Raising a lower bound with batches of operators: 5 electrons in 4 orbitals of the methyleneamidogen radical with its C–H4 bond stretched to 1.90 Å

The methyleneamidogen radical (CH₂N, SMILES C=[N]), with its C–H4 bond stretched from 1.10 to 1.90 Å. Bond lengths in Å: C–N 1.21. We keep 5 electrons in 4 localized ROHF/cc-pVDZ orbitals of the doublet, and freeze the other 10. Filled in the mean field: 1 = sp(N), 2 = π(C–N). Half filled: 3 = s(H4). Empty: 4 = π*(C–N).

Let a_p and b_p remove an up and a down electron from orbital p, and E_pq = a_p†a_q + b_p†b_q. Then H = Σ h_pq E_pq + ½ Σ (pq|rs) (E_pq E_rs − δ_qr E_ps) is defined by these rounded integrals, with h_pq = h_qp and (pq|rs) = (qp|rs) = (rs|pq). Any others are set to zero. That can drop small repulsion integrals, apart from their mean field, which we add to h. With that and the rounding, this H is only a model of the active space. Energies are in millihartree.
h11 = −2470, h22 = −2071, h33 = −1417, h44 = −1798, h12 = 15, h13 = 10, h14 = 14, h23 = 149, h24 = 195, h34 = −243
(11|11) = 776, (11|22) = 418, (11|33) = 218, (11|44) = 502, (22|22) = 482, (22|33) = 295, (22|44) = 497, (33|33) = 548, (33|44) = 298, (44|44) = 546
(12|12) = 29, (13|13) = 9, (14|14) = 60, (23|23) = 47, (24|24) = 143, (34|34) = 52
(11|13) = −9, (11|14) = −3, (11|23) = −96, (11|24) = −147, (11|34) = 107, (22|12) = −3, (22|23) = −48, (22|24) = 22, (22|34) = 43, (33|12) = 4, (33|13) = 2, (33|14) = −8, (33|23) = 75, (33|24) = 15, (33|34) = −82, (44|13) = −3, (44|14) = −2, (44|23) = −61, (44|24) = −7, (44|34) = 58
(12|13) = −16, (12|14) = −40, (12|23) = 3, (12|24) = 3, (12|34) = −2, (13|14) = 22, (13|34) = −2, (14|23) = −4, (14|24) = −6, (14|34) = 3, (23|24) = 35, (23|34) = −44, (24|34) = −43

E₀ is the lowest energy of this finite-basis H for 5 electrons with total spin 1/2. ⟨H⟩ is linear in the moments γ_pq = ⟨E_pq⟩ and Γ(pq|rs) = ⟨E_pq E_rs⟩ − δ_qr γ_ps, the spin-free one- and two-electron reduced density matrices (RDMs). As H is real, we can take the state to be real, with γ_pq = γ_qp and Γ(pq|rs) = Γ(rs|pq) = Γ(qp|sr). Minimizing ⟨H⟩ over all values of the moments that meet a chosen set of necessary conditions is a semidefinite program, and gives a lower bound (the variational 2-RDM method, or bootstrap).

Our operators are the excitations E_pq, the triplet excitations M_pq = √6 b_p†a_q, the singlet pairs S_pq = b_q a_p + b_p a_q, the triplet pairs T_pq = √6 a_q a_p, the hole pairs S† and T†, and c_p = √2 a_p and c†. The square roots only clear fractions. Averaging a state over all directions of its spin leaves γ and Γ unchanged, so we always do so, for trial states too. Then γ and Γ determine the averages of our operators' products, through ⟨a_p†a_q⟩ = γ_pq/2, ⟨a_p†b_r†b_s a_q⟩ = [2Γ(pq|rs) + Γ(ps|rq)]/6 and ⟨a_p†a_r†a_s a_q⟩ = [Γ(pq|rs) − Γ(ps|rq)]/6, and the same with a and b exchanged.

The N-representability conditions that we impose are:
- Sum rules, two for the number of electrons and one for the total spin: Σ γ_pp = 5, Σ_r Γ(pq|rr) = 4γ_pq and Σ Γ(pq|qp) = −4.
- The square O†O has ⟨O†O⟩ ≥ 0 for every real combination O of the operators in a chosen basis, so that their moment matrix ⟨A†B⟩ is positive semidefinite. It has a block for each type of operator, and the constant 1 counts as type E. Complete blocks give the P (S, T), Q (S†, T†) and G (E, M) conditions.

For a cubic operator O, the three-body terms cancel in the anticommutator {O†, O} = O†O + OO†, which we take as its square. So ⟨{O†, O}⟩ ≥ 0 is one more condition on the same moments (Erdahl). Cubic operators in the basis get blocks of their own, with entries ⟨{A†, B}⟩. The blocks Ec and Ma hold the products E_pq c_r (spin 1/2) and M_pq a_r (spin 3/2), and if complete they give the T2 condition. Sc and Ta hold S_pq c_r (spin 1/2) and T_pq a_r (spin 3/2), and give T1. Not all are independent, as S_pq c_r + S_qr c_p + S_rp c_q = 0.

This H is small enough to diagonalize, so we do that first. To make a trial state, we take the main kets of the exact lowest state, and optimize and round their amplitudes. This trial state, which we don't normalize, gives an upper bound. In its kets, pq creates the singlet pair a_p†b_q† + a_q†b_p†, pp creates a_p†b_p†, and a lone p creates a_p†.
ψ = 500|11 22 3⟩ − 85|11 44 3⟩ + 72|11 23 4⟩ + 32|11 24 3⟩ − 27|11 33 2⟩ − 27|11 44 2⟩ + 26|11 22 4⟩ + 26|11 33 4⟩ − 21|22 44 3⟩ + 10|22 33 4⟩ + 4|13 22 4⟩
Its energy is U ≈ −6697.880, and its correlation energy, counted from its first ket, is 41. The orbitals hold 2.00, 1.91, 1.00 and 0.10 electrons, each rounded separately. By the gap we mean U minus the lower bound, and by a gain or loss a rise or fall of the lower bound. We also use E₀ to judge our progress and decide when to stop.

We start with every linear and quadratic operator in the basis. The bound is then −6699.868.

For a large molecule, one solve for each operator is too slow, so here we add batches of up to 6. A candidate is an operator or small group that would give its block a negative eigenvalue at the minimizer, and its square is that of the lowest eigenvector. In each round we shortlist up to 80 candidates, by cheap estimates that use ψ. Choices are made before rounding, and ties or very near ties are broken arbitrarily. Gains, losses and computed bounds follow from the rounded gaps, so a very small gain or loss shows as zero. Moments, matrix entries, weights and other diagnostics are each rounded from unrounded values, so they can disagree in the last digits, or show as zero when small. Numbers are computed in floating point unless they are called proved. Proved bounds are rounded outwards, and the windows between them come from the printed numbers, as do percentages. By the minimizer we mean the optimal moments, taken near their analytic centre if they aren't unique.

If a square averages to −v at the minimizer, forcing it up to zero should raise the bound by about kv²/2, where k is its stiffness. A new operator often gains more than that, since it allows other squares too. One extra solve gives the stiffness of every square: 1/k = gᵀ(∇²Φ)⁻¹g, where g is the gradient of that average with respect to the independent moments, and Φ = −μ Σ log det is the interior-point solver's barrier, summed over the blocks and scalar inequalities, at the central path's point with μ = gap/200.

Candidates can overlap, if they push the minimizer the same way. With C_ij = g_iᵀ(∇²Φ)⁻¹g_j, the overlap of two is C_ij/√(C_ii C_jj), and a batch's joint estimate is the maximum of w·v − wᵀCw/2 over weights w ≥ 0. We fill batches in several ways: by violation per operator, by estimate per operator, by whatever adds most to the joint estimate per operator, and by estimate within each of the two most promising blocks, if that gives a full batch that is new. To offset the factors √6, we divide the violations in blocks Ma and Ta by 1.5 before comparing them. We then solve again for each batch and keep the best. The gains of single candidates and pairs are shown only for comparison, and the pairs are mostly those with the lowest and highest overlaps.

The dual solution is a certificate: it writes ⟨H⟩ as the bound plus nonnegative terms, such as weighted squares. A term's slack is its value in ψ, so the slacks add up to the gap and show where the bound, or ψ, falls short. In a tight certificate, an operator's square can therefore have a large weight only if the operator nearly annihilates ψ. A certificate's split into squares isn't unique, so squares that we quote in different places can come from different splits.

Round 1. The gap is 1.988.
The candidates in any of the batches:
add | lowest eigenvector of the enlarged matrix | eigenvalue −v | eigenvector's square in ψ | k | kv²/2 | gain
S22c3, S23c4, S34c2, S44c3 | 0.8 S23c4 − 0.6 S34c2 − 0.1 S22c3 + 0.1 S44c3 | −0.045 | 0.0062 | 990 | 1.0 | 1.020
S22c3, S23c4, S44c3 | S23c4 − 0.09 S22c3 + 0.09 S44c3 | −0.030 | 0.0043 | 1700 | 0.77 | 0.448
S23c1, S24c1 | S24c1 − 0.07 S23c1 | −0.0076 | 0.0042 | 12000 | 0.35 | 0.217
S24c1, S33c1, S34c1 | 0.9 S24c1 − 0.4 S34c1 + 0.2 S33c1 | −0.0072 | 0.00039 | 17000 | 0.44 | 0.278
S24c3 | S24c3 | −0.0016 | 0.0046 | 16000 | 0.020 | 0.015
Some pairs of them:
one | other | overlap | gain from both
S22c3, S23c4, S34c2, S44c3 | S23c1, S24c1 | 0.43 | 1.023
S22c3, S23c4, S34c2, S44c3 | S24c1, S33c1, S34c1 | 0.37 | 1.102
S22c3, S23c4, S44c3 | S24c3 | 0.15 | 1.020
S23c1, S24c1 | S24c3 | 0.70 | 0.217
The batches:
filled by | candidates | sum of estimates | joint estimate | gain
most violated | S22c3, S23c4, S34c2, S44c3; S23c1, S24c1 | 1.35 | 1.0 | 1.023
highest estimates | S22c3, S23c4, S44c3; S23c1, S24c1; S24c3 | 1.140 | 0.84 | 1.023
best joint estimate | S22c3, S23c4, S44c3; S24c1, S33c1, S34c1 | 1.21 | 1.0 | 0.576
We keep S22c3, S23c1, S23c4, S24c1, S34c2 and S44c3. To see why S23c4 and S22c3 go together, note that S23c4|11 23 4⟩ = S22c3|11 22 3⟩ and S23c4|11 24 3⟩ = −0.5 S22c3|11 22 3⟩. In ψ, |11 23 4⟩, |11 24 3⟩ and |11 22 3⟩ have amplitudes 72, 32 and 500, so they cancel in S23c4 − 0.11 S22c3. Its square averages to 0.037 in ψ, against 0.10 for S23c4 alone. The new certificate has S22c3 in the square of S34c2 − 0.99 S23c4 + 0.18 S22c3 − 0.18 S44c3 + …, with weight 21, and its cross terms with S22c3 supply −31 of the coefficient −88 of Γ(23|34) in ⟨H⟩.

Round 2. The gap is 0.965.
Slack in each block or other part of the certificate, leaving out any that rounds to zero: E 0.17, M 0.04, S 0.20, S† 0.26, T† 0.02, Sc 0.28.
The candidates in any of the batches:
add | eigenvector | −v | in ψ | k | kv²/2 | gain
S11c2, S44c2 | 0.7 S44c2 + 0.6 S34c2 − 0.3 S23c4 + 0.1 S22c3 + … | −0.011 | 0.0042 | 3900 | 0.24 | 0.295
S11c3 | 0.7 S23c4 − 0.7 S34c2 + 0.1 S44c3 + 0.015 S11c3 + … | −0.00092 | 0.0058 | 290000 | 0.12 | 0.040
S11c4 | 0.8 S23c4 − 0.6 S34c2 − 0.1 S22c3 + 0.07 S11c4 + … | −0.0015 | 0.0054 | 67000 | 0.075 | 0.056
S12c3 | 0.7 S34c2 − 0.7 S23c4 + 0.1 S22c3 + 0.03 S12c3 + … | −0.0012 | 0.0066 | 25000 | 0.018 | 0.031
S12c4 | 0.7 S34c2 − 0.6 S23c4 + 0.2 S12c4 + 0.1 S22c3 + … | −0.0014 | 0.0071 | 7500 | 0.007 | 0.019
S13c2 | 0.7 S34c2 − 0.7 S23c4 + 0.1 S22c3 − 0.03 S13c2 + … | −0.0012 | 0.0066 | 25000 | 0.018 | 0.031
S22c4 | 0.7 S23c4 − 0.6 S34c2 + 0.3 S22c4 − 0.1 S22c3 + … | −0.0027 | 0.0070 | 3300 | 0.012 | 0.032
S33c2 | 0.7 S34c2 − 0.6 S33c2 − 0.4 S23c4 − 0.1 S44c3 + … | −0.010 | 0.0015 | 2600 | 0.13 | 0.193
Some pairs of them:
one | other | overlap | gain from both
S11c2, S44c2 | S13c2 | −0.08 | 0.335
S11c2, S44c2 | S33c2 | 0.72 | 0.368
S11c4 | S22c4 | 0.25 | 0.061
S12c3 | S13c2 | 1.00 | 0.031
The batches:
filled by | candidates | sum of estimates | joint estimate | gain
most violated | S33c2; S11c2, S44c2; S22c4; S11c4; S12c4 | 0.464 | 0.28 | 0.429
highest estimates | S33c2; S11c3; S11c2, S44c2; S11c4; S12c3 | 0.583 | 0.34 | 0.445
best joint estimate | S33c2; S11c3; S11c2, S44c2; S13c2; S11c4 | 0.583 | 0.34 | 0.445
We keep S11c2, S11c3, S11c4, S12c3, S33c2 and S44c2. Note that S44c2|22 44 3⟩ = S11c2|11 22 3⟩. These kets have amplitudes −21 and 500 in ψ, so they cancel in S44c2 + 0.042 S11c2. Its square averages to 0.022 in ψ, against 0.035 for S44c2 alone. The new certificate has S11c2 in the square of S44c2 + 0.46 S34c2 + 0.11 S22c3 + 0.05 S11c2 + …, with weight 33, and its cross terms with S11c2 supply 14 of the coefficient 60 of Γ(14|14) in ⟨H⟩.

Round 3. The gap is 0.520.
The candidates in any of the batches:
add | eigenvector | −v | in ψ | k | kv²/2 | gain
E11c3, E13c1 | 0.9 E13c1 + 0.4 E11c3 | −0.0026 | 0.00043 | 42000 | 0.14 | 0.089
M22a3, M22a4, M32a3, M42a3 | 0.8 M22a3 + 0.5 M22a4 + 0.1 M32a3 + 0.08 M42a3 | −0.0043 | 0.0011 | 11000 | 0.10 | 0.110
S22c1, S33c1, S34c1, S44c1 | 0.7 S44c1 + 0.4 S33c1 − 0.4 S34c1 + 0.3 S24c1 + … | −0.0055 | 0.00060 | 5300 | 0.080 | 0.136
S22c1, S44c1 | 0.9 S44c1 − 0.3 S23c4 + 0.3 S34c2 + 0.2 S22c1 + … | −0.0038 | 0.00094 | 4100 | 0.030 | 0.042
S33c4 | 0.6 S34c2 − 0.5 S33c4 − 0.5 S23c4 − 0.3 S44c2 + … | −0.0011 | 0.0031 | 3800 | 0.002 | 0.003
S34c1 | 0.7 S24c1 + 0.5 S34c2 − 0.4 S23c4 − 0.3 S34c1 + … | −0.00083 | 0.0019 | 20000 | 0.007 | 0.013
Some pairs of them:
one | other | overlap | gain from both
E11c3, E13c1 | M22a3, M22a4, M32a3, M42a3 | 0.18 | 0.141
E11c3, E13c1 | S22c1, S44c1 | −0.15 | 0.137
M22a3, M22a4, M32a3, M42a3 | S33c4 | 0.03 | 0.112
S33c4 | S34c1 | 0.18 | 0.015
The batches:
filled by | candidates | sum of estimates | joint estimate | gain
most violated | S22c1, S44c1; E11c3, E13c1; S33c4; S34c1 | 0.179 | 0.21 | 0.168
highest estimates | E11c3, E13c1; M22a3, M22a4, M32a3, M42a3 | 0.24 | 0.21 | 0.141
best joint estimate | E11c3, E13c1; S22c1, S33c1, S34c1, S44c1 | 0.220 | 0.25 | 0.219
We keep E11c3, E13c1, S22c1, S33c1, S34c1 and S44c1. Note that E13c1|11 22 3⟩ = −0.5 E11c3|11 22 3⟩. So this ket of ψ is annihilated by E13c1 + 0.5 E11c3. Its square averages to 0.001 in ψ, against 2.0 for E13c1 alone. The new certificate has E11c3 in the square of E13c1 + 0.5 E11c3, with weight 40.

Round 4. The gap is 0.301.
Terms with most slack, taking at most one from each block: the square of S34c2 − 0.94 S23c4 − 0.54 S33c2 − 0.31 S44c2 + … with weight 26 has 0.12; the square of S22† + 0.59 S33† + 0.38 S14† + 0.33 S11† + … with weight 60 has 0.029.
The candidates in any of the batches:
add | eigenvector | −v | in ψ | k | kv²/2 | gain
E11c4, E14c1 | 0.8 E13c1 + 0.4 E11c3 + 0.4 E14c1 + 0.2 E11c4 | −0.00015 | 0.00038 | 300000 | 0.003 | 0.006
E13c2 | 0.9 E13c1 + 0.4 E11c3 − 0.05 E13c2 | −0.00019 | 0.00042 | 710000 | 0.013 | 0.009
E13c4 | 0.9 E13c1 + 0.4 E11c3 − 0.01 E13c4 | −0.00017 | 0.00040 | 890000 | 0.013 | 0.009
E14c3 | 0.9 E13c1 + 0.4 E11c3 − 0.012 E14c3 | −0.00027 | 0.00045 | 660000 | 0.024 | 0.013
E23c1 | 0.9 E13c1 + 0.4 E11c3 − 0.06 E23c1 | −0.00050 | 0.00044 | 160000 | 0.020 | 0.020
E41c3 | 0.9 E13c1 + 0.4 E11c3 + 0.012 E41c3 | −0.00027 | 0.00045 | 660000 | 0.024 | 0.013
E43c1 | 0.9 E13c1 + 0.4 E11c3 − 0.02 E43c1 | −0.00082 | 0.00040 | 130000 | 0.044 | 0.036
S12c4 | 0.7 S44c2 + 0.5 S34c2 − 0.4 S33c2 + 0.09 S12c4 + … | −0.00024 | 0.00080 | 210000 | 0.006 | 0.008
S13c4 | 0.7 S44c2 − 0.4 S33c2 + 0.3 S23c4 + 0.06 S13c4 + … | −0.00011 | 0.0010 | 230000 | 0.001 | 0.004
S14c2 | 0.7 S44c2 + 0.5 S34c2 − 0.4 S33c2 − 0.09 S14c2 + … | −0.00024 | 0.00083 | 200000 | 0.006 | 0.008
S14c3 | 0.8 S44c2 − 0.4 S33c2 + 0.3 S23c4 − 0.05 S14c3 + … | −0.00011 | 0.0010 | 240000 | 0.001 | 0.004
S22c4 | 0.6 S23c4 + 0.6 S44c2 − 0.4 S22c4 − 0.3 S24c1 + … | −0.0012 | 0.0012 | 10000 | 0.007 | 0.021
S33c4 | 0.8 S33c4 − 0.3 S44c2 + 0.3 S34c2 + 0.2 S44c1 + … | −0.0021 | 0.00044 | 1500 | 0.003 | 0.012
Some pairs of them:
one | other | overlap | gain from both
E13c2 | E43c1 | 0.70 | 0.042
E14c3 | E41c3 | 1.00 | 0.023
S13c4 | S14c3 | 1.00 | 0.004
S22c4 | S33c4 | −0.48 | 0.038
The batches:
filled by | candidates | sum of estimates | joint estimate | gain
most violated | S33c4; S22c4; E43c1; E23c1; E14c3; E41c3 | 0.122 | 0.080 | 0.084
highest estimates | E43c1; E14c3; E41c3; E23c1; E13c4; E13c2 | 0.138 | 0.045 | 0.056
best joint estimate | E43c1; S22c4; S33c4; S12c4; E11c4, E14c1 | 0.063 | 0.083 | 0.082
block Sc only | S22c4; S12c4; S14c2; S33c4; S13c4; S14c3 | 0.024 | 0.025 | 0.045
We keep E14c3, E23c1, E41c3, E43c1, S22c4 and S33c4. The new certificate has E43c1 in the square of E13c1 + 0.5 E11c3 − 0.019 E43c1 + …, with weight 46, and its cross terms with E43c1 supply −2.7 of the coefficient −4 of Γ(13|34) in ⟨H⟩.

Round 5. The gap is 0.217.
Terms with most slack: the square of S34c2 − 0.88 S23c4 − 0.62 S33c2 − 0.26 S44c2 + … with weight 29 has 0.10.
The candidates in any of the batches:
add | eigenvector | −v | in ψ | k | kv²/2 | gain
E11c1 | 0.9 E13c1 + 0.4 E11c3 + 0.03 E23c1 − 0.007 E11c1 + … | −0.000082 | 0.00027 | 890000 | 0.003 | 0.004
E11c2, E12c1 | 0.8 E13c1 + 0.4 E12c1 + 0.4 E11c3 + 0.2 E11c2 + … | −0.00014 | 0.00017 | 120000 | 0.001 | 0.003
E13c4 | 0.9 E13c1 + 0.4 E11c3 − 0.013 E13c4 + … | −0.00025 | 0.000088 | 500000 | 0.016 | 0.013
E21c2 | 0.9 E13c1 + 0.4 E11c3 + 0.03 E23c1 + 0.008 E21c2 + … | −0.00010 | 0.00028 | 850000 | 0.004 | 0.005
E22c1 | 0.9 E13c1 + 0.4 E11c3 + 0.03 E23c1 − 0.004 E22c1 + … | −0.00010 | 0.00028 | 810000 | 0.004 | 0.005
E31c3 | 0.9 E13c1 + 0.4 E11c3 + 0.006 E31c3 + … | −0.000072 | 0.00027 | 1200000 | 0.003 | 0.004
E33c1 | 0.9 E13c1 + 0.4 E11c3 + 0.03 E23c1 − 0.007 E33c1 + … | −0.000093 | 0.00027 | 810000 | 0.004 | 0.005
M22a3, M22a4, M32a3, M42a3 | 0.8 M22a3 + 0.5 M22a4 + 0.1 M32a3 + 0.08 M42a3 | −0.00060 | 0.0011 | 7800 | 0.001 | 0.002
S12c4 | 0.5 S34c2 + 0.4 S33c1 − 0.4 S34c1 + 0.06 S12c4 + … | −0.000079 | 0.00050 | 230000 | 0.001 | 0.002
S14c3 | 0.6 S44c2 − 0.4 S33c2 + 0.3 S23c4 − 0.04 S14c3 + … | −0.000049 | 0.00054 | 300000 | <0.001 | 0.002
Some pairs of them:
one | other | overlap | gain from both
E11c1 | E33c1 | 1.00 | 0.006
E11c2, E12c1 | S12c4 | −0.22 | 0.005
E21c2 | E22c1 | 1.00 | 0.005
E33c1 | M22a3, M22a4, M32a3, M42a3 | 0.06 | 0.006
The batches:
filled by | candidates | sum of estimates | joint estimate | gain
most violated | E13c4; E22c1; M22a3, M22a4, M32a3, M42a3 | 0.021 | 0.017 | 0.017
highest estimates | E13c4; E22c1; E21c2; E33c1; E31c3; E11c1 | 0.034 | 0.017 | 0.018
best joint estimate | E13c4; S14c3; E11c2, E12c1; S12c4; E22c1 | 0.022 | 0.019 | 0.022
We keep E11c2, E12c1, E13c4, E22c1, S12c4 and S14c3.

With 30 operators added, the bound is −6698.075 and the gap is 0.195. We stop here, because none of the batches that we try next would close even a twentieth of the gap.

To judge what completing one block would gain, we can add up kv²/2 over the negative eigenvectors that it would have at the last minimizer:
block | lowest eigenvalue | Σ kv²/2 | gain
Ec | −0.0028 | 0.33 | 0.145
Ma | −0.0024 | 0.029 | 0.028
Sc | 0 | 0 | 0.000
Ta | 0.0060 | 0 | 0.000
Completing every cubic block would leave a gap of 0.050.

Call an orbital full if it holds over 1.5 electrons in ψ, empty if under 0.5, and otherwise half-full. This is what the bound loses when a whole class of operators is taken out of the basis, leaving aside the constant and any linear operators:
block | takes electrons from | puts them into | operators | loss
Ec | full, full | full | 3 | 0.006
Ec | full, half-full | full | 3 | 0.146
Ec | empty, half-full | full | 2 | 0.017
Ec | full, half-full | empty | 2 | 0.008
Sc | full, full, full | – | 2 | 0.110
Sc | full, full, half-full | – | 4 | 0.505
Sc | empty, full, full | – | 4 | 0.070
Sc | empty, full, half-full | – | 4 | 1.165
Sc | full, half-full, half-full | – | 2 | 0.220
Sc | empty, half-full, half-full | – | 1 | 0.017
Sc | empty, empty, full | – | 2 | 0.159
Sc | empty, empty, half-full | – | 1 | 0.678

The sum-of-squares certificate for the conditions that we chose, rounded to rational numbers and verified in exact arithmetic, proves E₀ ≥ −6698.076. These are some of its main squares:
weight | operator | slack
85 | S22† + 0.17 S44† + 0.12 S33† + 0.11 S34† + … | 0.004
44 | E13c1 + 0.5 E11c3 + 0.17 E12c1 + 0.09 E11c2 + … | 0.004
35 | S34c2 − 0.68 S33c2 − 0.64 S23c4 − 0.27 S24c1 + … | 0.079
28 | S44c1 + 0.35 S33c4 + 0.33 S33c1 − 0.19 S34c1 + … | 0.012
19 | S24c1 − 0.53 S34c1 − 0.4 S23c4 + 0.4 S22c4 + … | 0.011
11 | S44c2 + 0.86 S33c1 + 0.83 S23c4 − 0.59 S34c1 + … | 0.024
Since S44c2 takes an electron from the nearly empty π*(C–N), and its adjoint puts an electron into the nearly full π(C–N), both nearly annihilate ψ, and its square averages to only 0.035 there.

With the trial state, we have proved −6698.076 ≤ E₀ ≤ −6697.879, a window of 0.197, or 0.48% of ψ's correlation energy. Our earlier diagonalization gave E₀ ≈ −6697.914, so the lower bound is off by 0.162 and the upper by 0.035.